Sums of squares for the gap of a 5-state chain with a matrix-product ground state

On an infinite chain with the states |0⟩, |1⟩, |2⟩, |3⟩, |4⟩, Ω has amplitudes ⋯A(s₁)A(s₂)⋯, where
A(0) = [[0,0,1], [2,0,0], [0,3,0]]
A(1) = [[0,1,0], [0,0,−1], [1,0,0]]
A(2) = [[1,0,0], [0,1,0], [0,0,−2]]
A(3) = [[0,0,1], [−2,0,0], [0,2,0]]
A(4) = [[0,1,0], [0,0,1], [2,0,0]]
In H = Σhᵢ, each h = 3P₁ + 3P₂ + P₃ acts on 2 adjacent sites. The P's project on the spans of these vectors:
P₁: 2|21⟩ − |33⟩; |00⟩ − |03⟩ − 2|12⟩ + 2|24⟩ − |42⟩; |03⟩ − |30⟩ − |33⟩ + 3|42⟩; 2|00⟩ − 2|12⟩ + |21⟩ − |24⟩ − 2|30⟩ + |33⟩; 2|03⟩ − 2|12⟩ − 2|24⟩ + |30⟩ − |33⟩ − |42⟩
P₂: |04⟩ + |13⟩ − |34⟩ − |43⟩; |01⟩ + |04⟩ + |10⟩ + |13⟩ − |22⟩ + |43⟩; |01⟩ − |04⟩ + |10⟩ + |13⟩ − |31⟩ + |40⟩; |01⟩ − |10⟩ − |31⟩ + 2|34⟩ − |40⟩; |01⟩ − |10⟩ + 2|13⟩ + |31⟩ + |34⟩ + |40⟩; 2|01⟩ + |10⟩ + |13⟩ + 2|22⟩ − |34⟩ − |40⟩
P₃: |02⟩ + |14⟩ − |32⟩ − |44⟩; |02⟩ + |11⟩ + |23⟩ − |41⟩ + |44⟩; 2|11⟩ − |32⟩; 2|14⟩ + 2|20⟩ − |23⟩ + 2|32⟩ + |44⟩; |02⟩ + |11⟩ + 2|14⟩ + |20⟩ + 2|23⟩ + 3|41⟩ + |44⟩
Bound the bulk gap Δ.

All bounds are rounded outwards (lower ones down, upper ones up). The percentage width comes from the printed bounds.

The entries of A(s₁)A(s₂) give the 2-site states that occur in Ω:
(1,1): |01⟩ + 2|04⟩ + 2|10⟩ − 2|13⟩ + |22⟩ + |31⟩ + 2|34⟩ + 2|40⟩ − 2|43⟩
(1,2): 3|00⟩ + 2|03⟩ + |12⟩ + |21⟩ + |24⟩ + 3|30⟩ + 2|33⟩ + |42⟩
(1,3): −2|02⟩ − |11⟩ + |14⟩ + |20⟩ + |23⟩ − 2|32⟩ − |41⟩ + |44⟩
(2,1): 2|02⟩ − |11⟩ − 2|14⟩ + 2|20⟩ − 2|23⟩ − 2|32⟩ + |41⟩ + 2|44⟩
(2,2): 2|01⟩ + 2|04⟩ − 3|10⟩ − 2|13⟩ + |22⟩ − 2|31⟩ − 2|34⟩ + 3|40⟩ + 2|43⟩
(2,3): 2|00⟩ + 2|03⟩ + 2|12⟩ − |21⟩ + |24⟩ − 2|30⟩ − 2|33⟩ − 2|42⟩
(3,1): 6|00⟩ − 6|03⟩ + |12⟩ − 2|21⟩ − 4|24⟩ + 4|30⟩ − 4|33⟩ + 2|42⟩
(3,2): 3|02⟩ + |11⟩ + |14⟩ − 6|20⟩ − 4|23⟩ + 2|32⟩ + 2|41⟩ + 2|44⟩
(3,3): −3|01⟩ + 3|04⟩ + |10⟩ + |13⟩ + 4|22⟩ − 2|31⟩ + 2|34⟩ + 2|40⟩ + 2|43⟩
They span 9 of 25 dimensions. Products of length 2 span all 3×3 matrices and 3 sites have exactly 9 zero-energy states. So on any longer stretch those differ only by their end indices, and Ω is the infinite chain's only one.

The transfer map E(X) = ΣA(s)XA(s)ᵀ is [[1,2,2], [8,1,2], [5,13,4]] on X₁₁,X₂₂,X₃₃ and [[1,0,0], [2,−2,1], [3,5,−2]] on X₁₂,X₂₃,X₃₁ (likewise transposed). From (x − 1)²(x − 11)(x² + 5x + 12)(x² + 4x − 1)² = 0 its top eigenvalue is λ = 11, with left eigenvector L = diag(11, 10, 6) and right R = diag(2, 3, 7). The next in modulus is −4.24, so the correlation length is 1.05.

One site has density matrix [[319,0,0,105,0], [0,115,0,0,−13], [0,0,220,0,0], [105,0,0,229,0], [0,−13,0,0,151]]/1034. A single mode Σₓe^(ikx)(Oₓ − ⟨O⟩)Ω is orthogonal to Ω, so Δ is at most its energy f/S, where f and S are the Fourier sums over all x of ⟨O₀†HOₓ⟩ and of the connected Cₓ = ⟨O₀†Oₓ⟩. Cₓ and S come from unrounded values. The 9 best distinct bounds from the |s⟩⟨t|, with k the best multiple of π/2 or π/3 for each O:
O | ⟨O⟩ | C₀, C₁, C₂ | f | k | S | Δ ≤
|0⟩⟨1| | 0 | 115/1034, −131/5687, 0.000887 | 0.2289 − 0.03462 cos k | π | 0.1576 | 1.68
|0⟩⟨2| | 0 | 10/47, −199/5687, 0.0150 | 0.385 + 0.0212 cos k | π | 0.332 | 1.10
|0⟩⟨3| | 0.102 | 0.211, −0.0428, 0.00549 | 0.491 − 0.0454 cos k | π | 0.301 | 1.79
|0⟩⟨4| | 0 | 151/1034, 260/5687, 0.00950 | 0.293 + 0.00936 cos k | 0 | 0.257 | 1.18
|2⟩⟨3| | 0 | 229/1034, −109/5687, 0.0112 | 0.564 − 0.0582 cos k | π | 0.295 | 2.11
|2⟩⟨4| | 0 | 151/1034, −0.0178, 0.0165 | 0.362 − 0.0502 cos k | π | 0.237 | 1.74
|3⟩⟨2| | 0 | 10/47, −109/5687, 0.0112 | 0.491 + 0.0123 cos k | π | 0.287 | 1.67
|3⟩⟨4| | 0 | 151/1034, −20/5687, 0.00946 | 0.354 − 0.00189 cos k | π | 0.186 | 1.92
|4⟩⟨0| | 0 | 29/94, 260/5687, 0.00950 | 1.02 − 0.180 cos k | 0 | 0.420 | 2.00
Optimizing a plane wave of one tensor B that replaces the A's on 1, 2, 3 sites (36, 180, 900 parameters, 5 s) gives Δ ≤ 0.232, 0.196, 0.190 at k = π.

Lower bounds. Let εₘ be the least nonzero level of m consecutive terms with open ends. Terms more than 1 apart commute, so their products are ≥ 0, and ‖h‖ ≤ 3. Squaring the block and adding its translates, as Knabe did, then gives Δ ≥ (mεₘ − 3)/(m − 1), which no length below makes positive. More flexibly, a semidefinite program makes Σᵢⱼhᵢhⱼ/(m − |i − j|) − γΣhᵢ/m + Y⊗1 − 1⊗Y ≥ 0 on the block, where Y acts on the excited states of m − 1 terms, within each class of strings that they connect. Over all translates Y cancels and only distant products are missing, so H² ≥ γH and Δ ≥ γ.
m | largest matrix | εₘ ≥ | unknowns in Y | γ | seconds
2 | 42 | 0.1287 | 51 | fails (≈ −1.2) | 0.06
3 | 209 | 0.1705 | 2301 | 0.0927 | 7

What mattered at m = 3. Each version of that inequality is limited by a worst block state (uncertified), whose products at distance 0, 1, … add up to about the best γ, in units of its energy. With Y = 0 it has 12, 52, 36% of its energy on successive terms, whereas Y forces equal shares.
version | % of its energy in the leading parts of h | products by distance | γ
Y = 0 | P₂: 45, P₁: 34, P₃: 21 | 2.581, −3.620, 0.132 | none
no products beyond distance 1 | P₂: 46, P₁: 28, P₃: 26 | 2.480, −2.888 | none
full | P₂: 52, P₁: 25, P₃: 23 | 2.5325, −2.6440, 0.2042 | 0.0927
The best trial state puts 23, 57, 20% of its energy in P₁, P₂, P₃.

So 0.0927 ≤ Δ ≤ 0.190, a width of 51% of the upper bound. A ring of 6 sites has gap 0.187 (uncertified).